Lowest energy at 6 flux quanta per cell in a rectangular lattice with plane group p2gg

A spinless charge in the infinite plane has H = (−i∇ − A)² + V, with

V = −0.4 C₁ − 0.4 C₂ − 0.4 C₃
C₁ = cos x cos y
C₂ = cos 2x
C₃ = sin x sin 2y

The coordinates are the phases bᵢ·r of the cell's reciprocal basis, so ∇² = ∂x² + 1.5∂y², with energies in units of ħ²b₁²/2m. Reciprocal vectors G = (h, j) have integer entries, and |G|² = h² + 1.5j². Lengths are in units of 1/b₁. The field B = curl A is uniform, and B times the cell's area is 2π × 6. Bound the bottom E₀ of the spectrum.

Bounds are rounded outwards (lower ones down, upper ones up) unless marked ≈, and the factors exp(−X/2) and √(1 − exp(−X)) below are rounded up. Percentages come from the printed numbers.

The cell's area is 4π²/√1.5, so B ≈ 1.1695452, and without V the Landau levels are (2n + 1)B. Term by term V ≥ −(0.4×1 + 0.4×1 + 0.4×1) = −1.2, and subdividing the cell proves V ≥ v = −0.801. Hence E₀ ≥ B + v ≥ 0.368. By the diamagnetic inequality, E₀ is also at least its value with no field, which plane waves put above −0.044. To mix the two, let K = (−i∇ − A)² ≥ B and write H = 0.8K + (0.2K + V). The bracket is at least the bottom of −0.2∇² + V, which plane waves put above −0.226. So E₀ ≥ 0.8B − 0.226 ≥ 0.709, better than either.

Let P project on the lowest Landau level. It turns a wave exp(iG·r) into exp(−X/2) times a unitary, with X = |G|²/2B. These are the waves of V and V²:

wave | G² | sum of coefficients' sizes ≤ | X | exp(−X/2) ≤
C₁ | 2.5 | 1 | 1.0688 | 0.587
C₂ | 4 | 1 | 1.71 | 0.426
C₃ | 7 | 1 | 2.993 | 0.224
C₄ = sin 2x sin y | 5.5 | 1 | 2.35 | 0.309
C₅ = cos 2y | 6 | 1 | 2.565 | 0.278
C₆ = cos 2x cos 2y | 10 | 1 | 4.28 | 0.118
C₇ = cos 3x cos y | 10.5 | 1 | 4.49 | 0.106
C₈ = sin 3x sin 2y | 15 | 1 | 6.41 | 0.041
C₉ = cos 4x | 16 | 1 | 6.84 | 0.033
C₁₀ = sin 2x sin 3y | 17.5 | 1 | 7.48 | 0.024
C₁₁ = cos 4y | 24 | 1 | 10.3 | 0.006
C₁₂ = cos 2x cos 4y | 28 | 1 | 12.0 | 0.003

So ‖PVP‖ ≤ 0.4×0.587 + 0.4×0.426 + 0.4×0.224 = 0.4948. Each wave leaks out of the level with amplitude √(1 − exp(−X)), so the squared coupling to higher levels is at most (0.4×0.811 + 0.4×0.906 + 0.4×0.975)² ≤ 1.160. It's also at most ‖PV²P‖, and
V² = 0.16 + 0.16 C₁ − 0.16 C₃ + 0.08 C₄ + 0.04 C₅ + 0.04 C₆ + 0.16 C₇ + 0.16 C₈ + 0.08 C₉ + 0.08 C₁₀ − 0.04 C₁₁ + 0.04 C₁₂
makes that at most 0.16 + 0.16×0.587 + 0.16×0.224 + 0.08×0.309 + 0.04×0.278 + 0.04×0.118 + 0.16×0.106 + 0.16×0.041 + 0.08×0.033 + 0.08×0.024 + 0.04×0.006 + 0.04×0.003 ≤ 0.359. The two blocks of H are at least B − 0.4948 ≥ 0.6747 and 3B + v ≥ 2.7076. The 2×2 matrix with that diagonal and squared coupling 0.359 gives E₀ ≥ 0.511, which is no improvement. From above, the level's Gaussian state damps each wave by exp(−X). Centred at (0, 0)π, where C₁ ≈ 1.00, C₂ ≈ 1.00 and C₃ ≈ 0, it gives E₀ ≤ 0.960.

The unitaries for (1, 0) and (0, 1) commute up to exp(±2πi × 1/6), so they reduce to 6×6 clock and shift matrices, times phases exp(iθ₁) and exp(iθ₂). Now let P keep N levels. At each θ, Ritz's method gives an upper bound. Any E < (2N + 1)B + v is a lower one if no eigenvalue falls below it on subtracting [PV²P − (PVP)²]/[(2N + 1)B + v − E] (Schur). The best state's energy is stationary in θ, so a grid of half-spacing δ misses it by at most ½Σ|V(G)|(|h| + |j|)²δ² ≈ 3.40δ², an allowance that the lower bounds include.

N | (2N + 1)B + v | E₀ ≥ | E₀ ≤ | width/(B − E₀) | allowance for θ | time
1 | 2.71 | 0.844 | 0.918 | 26% | 0.00032 | 1.2 s
2 | 5.05 | 0.875 | 0.896 | 7.3% | 0.00032 | 0.9 s
4 | 9.72 | 0.8829 | 0.8853 | 0.84% | 3.6×10⁻⁵ | 1.9 s
8 | 19.08 | 0.883461 | 0.883544 | 0.029% | 3.6×10⁻⁵ | 6.0 s
14 | 33.12 | 0.883465 | 0.883501 | 0.013% | 3.6×10⁻⁵ | 13 s

So 0.883465 ≤ E₀ ≤ 0.883501, and the lattice lowers the energy by between 0.286044 and 0.286081. The lowest level's upper bound alone finds 88% of the proved 0.286044. At other fields:

flux quanta | B | E₀ | B − E₀
0 | 0 | [−0.044, −0.043] | [0.043, 0.044]
3 | 0.5848 | [0.425, 0.428] | [0.156, 0.160]
6 | 1.1695452 | [0.883465, 0.883501] | [0.286044, 0.286081]
12 | 2.3391 | [1.889, 1.890] | [0.449, 0.451]